Charge transfer with three strictly correlated electrons on 9 sites of a square lattice

A finite lattice model has three electrons, at most one per site. The sites are A (0,0), B (1,0), C (1,1), D (1,2), E (6,0), F (6,1), G (5,2), H (6,2), J (7,2):

  A B         E
    C         F
    D       G H J

The Coulomb pair energy 120/r is rounded to w = 120, 85, 60, 54, 30, 29, 27, 24, 24, 22, 20, 20, 19, 16 at squared distances r² = 1, 2, 4, 5, 16, 17, 20, 25, 26, 29, 36, 37, 40, 53. For 0 ≤ x ≤ 0.8 the mean occupations are ρ = A 0.4, B x, C 0.2, D 0.2, E 0.4, F 0.4, G 0.8 − x, H 0.4, J 0.2. A plan is a mixture of configurations (lists of occupied sites) with these means, and V(x) is the least mean repulsion of any plan.

The pair energies are
    B   C   D  E   F  G   H   J
A 120  85  54 20  20 22  19  16
B     120  60 24  24 27  22  19
C         120 24  24 29  24  20
D             22  24 30  24  20
E                120 54  60  54
F                    85 120  85
G                       120  60
H                           120

Lower bounds. For a potential u on the sites, let c be the least of repulsion minus summed u over the 84 configurations. Averaging over a plan gives V(x) ≥ c + Σ u_i ρ_i(x), a line of slope u_B − u_G. Each u below is optimal at the stated x, and a configuration that attains c is in brackets.
1. At x = 0, u = (0, 8, 11, 9, 70, 101, 134, 135, 72) has c = 96 − 204 = −108 (AEG) and Σuρ = 248 − 126x, so V ≥ 140 − 126x.
2. At x = 0.8, u = (55, 65, 31, 0, 0, 31, 9, 29, 20) has c = 161 − 149 = 12 (ABH) and Σuρ = 63.4 + 56x, so V ≥ 75.4 + 56x.
3. Lines 1 and 2 cross at x ≈ 0.35, where u = (0, 9, 11, 9, 9, 40, 38, 39, 10) has c = 98 − 49 = 49 (ADF) and Σuρ = 71.6 − 29x, so V ≥ 120.6 − 29x.
4. Lines 2 and 3 cross at x ≈ 0.53, where u = (20, 29, 31, 0, 19, 50, 29, 30, 20) has c = 129 − 101 = 28 (ACF) and Σuρ = 81, so V ≥ 109.

Upper bounds. At both ends, and wherever the highest line changes, a plan attains it:
x = 0: 0.2 AFG + 0.2 AGH + 0.2 CFG + 0.2 DEH + 0.2 EGJ costs 0.2·127 + 0.2·161 + 0.2·138 + 0.2·106 + 0.2·168 = 140.
Lines 1 and 3, x = 19.4/97 = 0.2: 0.4 AFG + 0.2 BGJ + 0.2 CEH + 0.2 DEH costs 0.4·127 + 0.2·106 + 0.2·108 + 0.2·106 = 114.8.
Lines 3 and 4, x = 11.6/29 = 0.4: 0.2 ADF + 0.2 AFG + 0.2 BEH + 0.2 BGJ + 0.2 CEH costs 0.2·98 + 0.2·127 + 0.2·106 + 0.2·106 + 0.2·108 = 109.
Lines 4 and 2, x = 33.6/56 = 0.6: 0.4 BEH + 0.2 ACF + 0.2 ADF + 0.2 BGJ costs 0.4·106 + 0.2·129 + 0.2·98 + 0.2·106 = 109.
x = 0.8: 0.2 ABH + 0.2 ACF + 0.2 BDF + 0.2 BEH + 0.2 BEJ costs 0.2·161 + 0.2·129 + 0.2·108 + 0.2·106 + 0.2·97 = 120.2.
Mixing neighbouring plans attains it in between, so V is exact throughout. Its greatest sag below its end-to-end chord is 21.1, and relative to that the largest gap was 71% with 2 lines and 18% with 3.

At a kink two potentials are optimal, so their difference stops a combination of counts n from fluctuating:
x | slope | in every optimal plan
0.2 | −126 → −29 | n(B) − 61n(EF) − 62n(J) − 96n(GH) = −157, and also n(GH) = 1
0.4 | −29 → 0 | 29n(ABC) + 19n(EFJ) = 48
0.6 | 0 → 56 | 36n(B) + 35n(A) − n(H) − 19n(EF) − 20n(G) = 16, and also n(AB) = 1
For any bias b between −126 and −29, V(x) − bx is least at x = 0.2.